Three proposed lower bounds for masses 5, 1 and ∞ and charges −1, −1 and 2

In the 3D continuum (ħ = 1), three particles with masses 5, 1 and ∞ and charges −1, −1 and 2 have
H = p₁²/10 + p₂²/2 + 1/r₁₂ − 2/r₁₃ − 2/r₂₃.
E is the bottom of the spectrum, with particle 3 fixed.
Test these claims.
(a) The exact ground state has ⟨1/r₁₂⟩ ≥ 1/(⟨r₁₃⟩ + ⟨r₂₃⟩), and 1s orbitals have ⟨r⟩ = 0.15 and 3/4, so E ≥ −12 + 1/(0.15 + 3/4).
(b) The state exp(−10r₁₃ − 2r₂₃) minimizes the rest of H, and any change to it costs energy, so adding its repulsion gives E ≥ −12 + 205/108.
(c) In the bare ground state ⟨r₁₂⟩ ≤ 0.7693, so Cauchy–Schwarz bounds 1/r₁₂ by 1/0.7693 times its projector, and E ≥ −12 + 1/0.7693.

Final and intermediate bounds are rounded outwards (lower ones down, upper ones up) unless marked otherwise. Gaps come from the printed bounds.

1. A trial state. Any state's mean energy bounds E from above. Put r₁₂ = x + y, r₁₃ = x + z, r₂₃ = y + z, with volume r₁₂r₁₃r₂₃ dx dy dz. For the weight exp(−αx − βy − γz), let Π = αβγ. In units of 1/Π³, the overlap (the integral of 1) is 2(α + β + γ)(αβ + αγ + βγ) − 4Π, and the integral of 1/r₁₂ is 2α²β² + (α + β + γ)Π. By parts, ψ = e^(−F) has ⟨p²⟩ = ⟨∇²F⟩/2. Take ψ = exp(−9r₁₃/2 − r₂₃/2).
ψ² has (α, β, γ) = (9, 1, 10), Π = 90 and overlap 2·20·109 − 4·90 = 4000. 1/r₁₂ gives 2·9² + 1800 = 1962, 1/r₁₃ gives 2·90² + 1800 = 18000 and 1/r₂₃ gives 2·10² + 1800 = 2000.
Then p₁² gives (9/2)·18000 = 81000 and p₂² gives (1/2)·2000 = 1000. The kinetic energy is 0.1·81000 + (1/2)·1000 = 8600 and the net attraction is −1962 + 2·18000 + 2·2000 = 38038.
Multiplying the exponents by λ gives ⟨H⟩ ≤ 2.15λ² − 9.5095λ. At λ ≈ 2.212, E ≤ −9.5095²/(4·2.15) ≤ −10.515.

2. A bound that holds. Without 1/r₁₂ the ground state is exp(−10r₁₃ − 2r₂₃), at −10 − 2 = −12, and the next level is 3/2 higher. The bare ground state has ⟨r₁₂⟩ = 3/20 + 3/4 − (3·10² + 7·10·2 + 3·2²)/(2·12³) ≤ 0.7693, so by Cauchy–Schwarz 1/r₁₂ is at least 1/0.7693 times its projector. That lifts this one state and leaves the next level where it is.
E ≥ −12 + min(1/0.7693, 3/2) ≥ −10.701.

3. The claims.
(a) comes to −10.888 (rounded up). That's true, as E ≥ −10.701, but the argument fails. Those radii belong to the bare orbitals, and nothing here bounds the exact state's.
(b) comes to −10.102 (rounded down), and is false: the trial state lies at least 0.413 below it. A small change costs only at second order, and lowers the repulsion at first order. First-order perturbation theory is an upper bound.
(c) comes to −10.701 (rounded down), and is sound. States orthogonal to the bare one get no repulsion from the projector, and start 3/2 higher, which is at least 1/0.7693 ≈ 1.300.

Result: −10.701 ≤ E ≤ −10.515. Relative to the trial state's total binding, 10.515, the gaps are 1.8% (Bazley) and 1.8% (claim (c)).